Free energy of a spin-3/2 Heisenberg cluster of five sites

Quantum spins a, b, c, d, e of size 3/2 have H = ΣJ S·S′ = a·b + c·d + c·e − (b·d + b·e + d·e). With ħ and Boltzmann's constant 1, bound F = −T ln Z at T = 4.

Bounds are rounded outwards (lower ones down, upper ones up), and the gaps between them come from the printed numbers.

There are 4⁵ = 1024 states. With X = S(S + 1) = 15/4, the means mₙ of Hⁿ over them are m₁ = 0, m₂ = ΣJ²XX′/3 = (3×(15/4)² + 3×(15/4)²)/3 = 225/8 and, with two triangles, bde and cde, m₃ = (2/3)ΣΠ(JX) − ΣJ³XX′/6 = (2/3)(−2×3375/64) − 0/6 = −1125/16. Exact integer traces give the next ones as 35505/16, −908625/64, 35169945/128, −345683625/128.

Adding angular momenta, a·b ≥ −15/4, −d·(b + e) ≥ −9/2, −b·e ≥ −9/4 and c·(d + e) ≥ −6, so H ≥ −33/2. Likewise a·b ≤ 9/4, −(b·d + b·e + d·e) ≤ 21/4 and c·(d + e) ≤ 9/2, so H ≤ 12.

Z/1024 is the mean over the spectrum of φ(x) = exp(−(1/4)x), whose derivatives alternate in sign. A Gauss, Radau or Lobatto rule replaces the spectrum by a few weighted nodes with the same first K moments. It fixes none, one or both of those two ends as nodes, and the others are the roots of an orthogonal polynomial. By Hermite's remainder it overestimates Z if it has a node at −33/2, and otherwise underestimates it.
K = 2: Radau gives (25/267) φ(−33/2) + (242/267) φ(75/44) ≈ 5.793 + 0.592, so F ≥ −35.142.
   Radau gives (128/153) φ(−75/32) + (25/153) φ(12) ≈ 1.5031 + 0.0081, so F ≤ −29.377.
K = 3: Lobatto gives 0.05241 φ(−33/2) + 0.8520 φ(−50/151) + 0.09557 φ(12) ≈ 3.2425 + 0.9255 + 0.0048, so F ≥ −33.441.
   Gauss, from the roots of 8x² + 20x − 225, gives 0.3853 φ((−5 − 5√19)/4) + 0.6147 φ((−5 + 5√19)/4) ≈ 2.0563 + 0.2152, so F ≤ −31.007.
K = 4: Radau, from the roots of 10820x² − 12132x − 237525, gives 0.022964 φ(−33/2) + 0.50641 φ(−4.1581) + 0.4706 φ(5.279) ≈ 1.4207 + 1.4321 + 0.1257, so F ≥ −32.092.
   Radau, from the roots of 7780x² + 47946x − 152025, gives 0.25299 φ(−8.4698) + 0.7037 φ(2.307) + 0.04327 φ(12) ≈ 2.1023 + 0.3953 + 0.0022, so F ≤ −31.390.
K = 5: Lobatto, from the roots of x² + 2.3294x − 20.810, gives 0.01525 φ(−33/2) + 0.3680 φ(−5.873) + 0.5898 φ(3.543) + 0.02691 φ(12) ≈ 0.9435 + 1.5977 + 0.2432 + 0.0013, so F ≥ −31.824.
   Gauss, from the roots of x³ + 5.328x² − 65.58x − 79.54, gives 0.12469 φ(−10.743) + 0.5719 φ(−1.131) + 0.3034 φ(6.546) ≈ 1.829 + 0.759 + 0.059, so F ≤ −31.619.
K = 6: Radau, from the roots of x³ + 0.6253x² − 60.31x + 23.70, gives 0.0087880 φ(−33/2) + 0.20438 φ(−8.267) + 0.56445 φ(0.3956) + 0.22238 φ(7.246) ≈ 0.5437 + 1.6144 + 0.5113 + 0.0363, so F ≥ −31.708.
   Radau, from the roots of x³ + 9.56123x² − 39.4918x − 162.257, gives 0.08529280 φ(−11.7472) + 0.4704351 φ(−2.78089) + 0.4295515 φ(4.96689) + 0.01472063 φ(12) ≈ 1.608 + 0.943 + 0.124 + 0.001, so F ≤ −31.663.

Twenty traces took 0.4 s. Gaps are relative to −T ln 1024 − F, which is 3.96 at the last row's midpoint, and K = 11 is skipped.
K | F ≥ | F ≤ | gap
6 | −31.708 | −31.663 | 1.1%
7 | −31.6902 | −31.6803 | 0.25%
8 | −31.6845 | −31.6827 | 0.045%
9 | −31.68382 | −31.68352 | 0.0076%
10 | −31.683636 | −31.683593 | 0.0011%
12 | −31.68361501 | −31.68361431 | 1.8×10⁻⁵%
For the lower bound at K = 6, the bond-by-bond floor −18 gives −31.718, and the floor −15.48 from a certified diagonalization gives −31.701.

The susceptibility has χT = tr M²e^(−H/T)/Z, with M = ΣSᶻ. The same rules bound that trace, on the spectrum weighted by M², and it is divided by the opposite bound on Z. The mean of M² over all states is ΣX/3 = 25/4, that of M²H is (2/9)ΣJXX′ = 0, and higher powers of H give 4825/32, −21375/64, 637825/64, −14718425/256. With K = 12:
T | F ≥ | F ≤ | χT ≥ | χT ≤
16 | −111.826 | −111.825 | 6.197 | 6.198
8 | −57.368 | −57.367 | 6.028 | 6.029
4 | −31.684 | −31.683 | 5.378 | 5.379
2 | −21.131 | −21.129 | 3.858 | 3.861
1 | −17.52 | −17.46 | 2.19 | 2.52